Four strictly correlated electrons in a dot of 12 squares

In the continuous plane, the density ρ is constant on unit squares, listed with their lowest corners: A (1,0) 0.35, B (0,1) 0.4, C (1,1) 0.25, D (2,1) 0.35, E (1,2) 0.45, F (2,2) 0.55, G (0,3) 0.4, H (1,3) 0.3, J (2,3) 0.45, K (0,4) 0.15, L (1,4) 0.2, M (2,4) 0.15. Pairs at distance d repel with w = 1/d. V is the least mean repulsion of any plan, a joint distribution of the 4 positions with density ρ.

Bounds on V are rounded outwards (lower ones down, upper ones up). Gaps come from the printed numbers.

With ∫rρ = (6.55, 10.45) and ∫r²ρ ≈ 46.567, the mean d² of a pair is at most (2/3)(46.567 − 152.105/4) ≈ 5.694, which would need a fixed centre of mass. As w is falling and convex in d², V ≥ 2.514.

A plan on cell centres becomes a continuous one, with the same distances, when all particles slide together across their cells. This one gives V ≤ 3.113:
probability | cells | d² | repulsion, rounded
0.05 | ABFH | 2, 5, 9, 5, 5, 2 | 0.7071 + 0.4472 + 0.3333 + 0.4472 + 0.4472 + 0.7071 = 3.0891
0.2 | AEFL | 4, 5, 16, 1, 4, 5 | 0.5000 + 0.4472 + 0.2500 + 1.0000 + 0.5000 + 0.4472 = 3.1444
0.1 | AEGJ | 4, 10, 10, 2, 2, 4 | 0.5000 + 0.3162 + 0.3162 + 0.7071 + 0.7071 + 0.5000 = 3.0466
0.1 | BDEJ | 4, 2, 8, 2, 4, 2 | 0.5000 + 0.7071 + 0.3536 + 0.7071 + 0.5000 + 0.7071 = 3.4749
0.15 | BDGJ | 4, 4, 8, 8, 4, 4 | 0.5000 + 0.5000 + 0.3536 + 0.3536 + 0.5000 + 0.5000 = 2.7072
0.05 | BDHJ | 4, 5, 8, 5, 4, 1 | 0.5000 + 0.4472 + 0.3536 + 0.4472 + 0.5000 + 1.0000 = 3.2480
0.05 | BFHM | 5, 5, 13, 2, 4, 2 | 0.4472 + 0.4472 + 0.2774 + 0.7071 + 0.5000 + 0.7071 = 3.0860
0.1 | CFGM | 2, 5, 10, 5, 4, 5 | 0.7071 + 0.4472 + 0.3162 + 0.4472 + 0.5000 + 0.4472 = 2.8649
0.15 | CFHK | 2, 4, 10, 2, 8, 2 | 0.7071 + 0.5000 + 0.3162 + 0.7071 + 0.3536 + 0.7071 = 3.2911
0.05 | DEGJ | 2, 8, 4, 2, 2, 4 | 0.7071 + 0.3536 + 0.5000 + 0.7071 + 0.7071 + 0.5000 = 3.4749

For a lower bound, take any plan and round each coordinate up or down at random, independently and without bias, to a mesh of spacing h. That adds a variance of h²/6 on average, so if w″ ≤ κ the repulsion rises by at most κh²/6 for each pair and axis, or 2κh² in all. Lowering 1/d to (3c² − d²)/(2c³) for d < c makes κ = 2/c³. Whatever the plan, each cell's weight goes equally to its corners, giving node occupations m. So for any potential u on the nodes, the rounded plan costs at least the mesh bound, Σmu + min(repulsion − Σu), minimized over all their configurations. For h = 1 and c = 2.3, with an optimal u rounded:
y = 0, x = 1, 2: m = 0.0875, 0.0875; u = 0.119, 0.133
y = 1, x = 0, 1, 2, 3: m = 0.1, 0.25, 0.2375, 0.0875; u = 0.199, 0.435, 0.477, 0.288
y = 2, x = 0, 1, 2, 3: m = 0.1, 0.275, 0.4, 0.225; u = 0.351, 0.653, 0.705, 0.477
y = 3, x = 0, 1, 2, 3: m = 0.1, 0.2875, 0.4375, 0.25; u = 0.362, 0.662, 0.716, 0.491
y = 4, x = 0, 1, 2, 3: m = 0.1375, 0.2625, 0.275, 0.15; u = 0.214, 0.46, 0.507, 0.314
y = 5, x = 0, 1, 2, 3: m = 0.0375, 0.0875, 0.0875, 0.0375; u = 0, 0.14, 0.165, 0.055
Rounded down, Σmu is 1.9211 and the minimum is 0.6271, with particles at (1, 0), (1, 3), (2, 3) and (2, 3).

Finer meshes, with upper bounds from sliding plans across cells of side h (the best of which stands for V in gap/V), give
h | nodes | c | mesh bound | 2κh², rounded up | V ≥ | V ≤ | gap/V | time
1 | 22 | 2.3 | 2.548 | 0.329 | 2.219 | 3.113 | 31% | 0.05 s
1/2 | 67 | 1.9 | 2.749 | 0.146 | 2.603 | 2.923 | 11% | 1 s
1/3 | 136 | 1.8 | 2.795 | 0.077 | 2.718 | 2.898 | 6.2% | 11 s

Averages over the finest plan (uncertified):
one electron in | the others' centre | nearest neighbour
A, around (1.5, 0.5) | (1.7, 3.1) | 1.9
B, around (0.5, 1.5) | (2.0, 3.0) | 1.9
C, around (1.5, 1.5) | (1.7, 3.1) | 1.6
D, around (2.5, 1.5) | (1.3, 3.0) | 1.7
E, around (1.5, 2.5) | (1.7, 2.6) | 1.5
F, around (2.5, 2.5) | (1.4, 2.7) | 1.5
G, around (0.5, 3.5) | (2.0, 2.3) | 1.8
H, around (1.5, 3.5) | (1.7, 2.3) | 1.6
J, around (2.5, 3.5) | (1.3, 2.3) | 1.6
K, around (0.5, 4.5) | (1.9, 2.2) | 2.0
L, around (1.5, 4.5) | (1.8, 2.0) | 1.8
M, around (2.5, 4.5) | (1.5, 2.2) | 1.9